A one-dimensional cluster A₃B₂ with contact forces

The real line holds three bosons A of mass 4 and two bosons B of mass 5. H = Σpᵢ²/2mᵢ + Σgᵢⱼδ(xᵢ − xⱼ) over ten pairs (ħ = 1), where g(AA) = −1, g(AB) = −2 and g(BB) = −1. Is A₃B₂ stable, and where is the bottom E of its spectrum?

Decimal bounds, including those on the margin of stability, are rounded outwards (lower ones down, upper ones up). Percentages come from the printed bounds.

A pair of reduced mass μ has the cusp exp(−κ|x|), with κ = −μg: κ(AA) = 1 × 2 = 2, κ(AB) = 2 × 20/9 = 40/9 and κ(BB) = 1 × 5/2 = 5/2. So A₂ is bound at −½ × 2 × 1 = −1, AB is bound at −½ × 40/9 × 2 = −40/9 and B₂ is bound at −½ × 5/2 × 1 = −5/4.

Hall–Post: the internal kinetic energy is the sum of the pairs' relative ones with weights (mᵢ + mⱼ)/22, and each weight divides that pair's energy. That gives E ≥ −3 × 1/(4/11) − 6 × (40/9)/(9/22) − (5/4)/(5/11) = −2057/27 ≥ −76.1852.

Barta: E is at least the least Hψ/ψ of any positive ψ. The product ψ of the ten cusps cancels every δ, and decays in each gap at the rate a = Σκ of the pairs spanning it. With vᵢ = −∂ᵢ ln ψ/mᵢ, the six orderings up to reflection have
ordering | a | v | Hψ/ψ = −Σ½mv² | probability
AAABB | 116/9, 196/9, 80/3, 95/6 | −29/9, −20/9, −11/9, 13/6, 19/6 | −1682/81 − 800/81 − 242/81 − 845/72 − 1805/72 = −7607/108 | 0.1433
AABAB | 116/9, 196/9, 119/6, 95/6 | −29/9, −20/9, 7/18, 1, 19/6 | −1682/81 − 800/81 − 245/648 − 2 − 1805/72 = −18821/324 | 0.1926
AABBA | 116/9, 196/9, 119/6, 116/9 | −29/9, −20/9, 7/18, 25/18, 29/9 | −1682/81 − 800/81 − 245/648 − 3125/648 − 1682/81 = −18341/324 | 0.2366
ABAAB | 116/9, 119/6, 119/6, 95/6 | −29/9, −25/18, 0, 1, 19/6 | −1682/81 − 3125/648 − 2 − 1805/72 = −5687/108 | 0.2115
ABABA | 116/9, 119/6, 119/6, 116/9 | −29/9, −25/18, 0, 25/18, 29/9 | −1682/81 − 3125/648 − 3125/648 − 1682/81 = −5527/108 | 0.1299
BAAAB | 95/6, 119/6, 119/6, 95/6 | −19/6, −1, 0, 1, 19/6 | −1805/72 − 2 − 2 − 1805/72 = −1949/36 | 0.0861
The least value, in AAABB, proves E ≥ −7607/108 ≥ −70.4352. The probabilities go as 1/Πa, halved for ABABA and BAAAB with no separate mirror image, and averaging with their unrounded values gives E ≤ −57.1204.

The v need not be a gradient. Squaring ∂ᵢ + mᵢvᵢ proves E ≥ −max Σ½mv² whenever the separation speeds of two neighbours, before and after their exchange, add up to at least −2g: 2 for AA, 4 for AB and 2 for BB. The optimum rounds to this, with v reversed and negated in mirror images.
ordering | v | Σ½mv²
AAABB | −2.99, −1.99, −0.99, 1.88, 2.88 | 57.3326
AABAB | −3.16, −2.16, 0.11, 1.24, 3.16 | 57.37185
AABBA | −3.2, −2.2, 0.3, 1.3, 3.38 | 57.4588
ABAAB | −3.33, −1.6, 0.13, 1.13, 3.24 | 57.4094
ABABA | −3.39, −1.5, 0, 1.5, 3.39 | 57.2184
BAAAB | −3.27, −1, 0, 1, 3.27 | 57.4645
In AABBA, for instance, AA has 2 × 1 = 2, AB has 2.5 + 1.5 = 4 with ABABA, BB has 2 × 1 = 2 and BA has 2.08 + 1.92 = 4 with AABAB. Hence E ≥ −57.4645.

For an upper bound, let the rate in a gap depend freely on the two groups that it separates: a = 13 for A–A₂B₂, 15.8 for B–A₃B, 21.5 for A₂–AB₂, 20.3 for AB–A₂B and 25.4 for B₂–A₃.
ordering | probability, rounded to sum to 1 | v | Σ½mv² | contacts Σga
AAABB | 0.1551 | −3.25, −2.125, −0.975, 1.92, 3.16 | 66.24 | −13 − 21.5 − 50.8 − 15.8 = −101.1
AABAB | 0.1941 | −3.25, −2.125, 0.24, 1.125, 3.16 | 57.80 | −13 − 43 − 40.6 − 31.6 = −128.2
AABBA | 0.2359 | −3.25, −2.125, 0.24, 1.46, 3.25 | 56.75 | −13 − 43 − 20.3 − 26 = −102.3
ABAAB | 0.2055 | −3.25, −1.46, 0, 1.125, 3.16 | 53.95 | −26 − 40.6 − 20.3 − 31.6 = −118.5
ABABA | 0.1249 | −3.25, −1.46, 0, 1.46, 3.25 | 52.91 | −26 − 40.6 − 40.6 − 26 = −133.2
BAAAB | 0.0845 | −3.16, −1.125, 0, 1.125, 3.16 | 54.99 | −31.6 − 20.3 − 20.3 − 31.6 = −103.8
The unrounded entries give E ≤ −57.2348, and sums of 3, 8 and 24 such functions, with identical particles told apart and then symmetrized, give −57.2603, −57.2943 and −57.3032 (5.6 s).

Against E ≤ −57.3032, relative gaps are 33% for Hall–Post, 23% for Barta and 0.14% for the unrounded v, whose bound is −57.3819 (20 ms). Uncertified, the optimum's multipliers (and the trial state) give probability 0.232 (0.232) to AABBA, 0.198 (0.203) to ABAAB and 0.198 (0.199) to AABAB, the trial state's three likeliest orderings, while ⟨δ⟩ is 6.12 (6.17) for AA, 7.44 (7.42) for AB and 7.13 (7.19) for BB.

The same bound on the fragments gives thresholds of at least −31.5681 for A + A₂B₂, at least −25.1169 for B + A₃B, at least −16.9350 for AB + A₂B, at least −14.1069 for A₂ + AB₂ and −21/4 for B₂ + A₃. So A₃B₂ is stable, by at least 25.7351, or about 45% of |E|.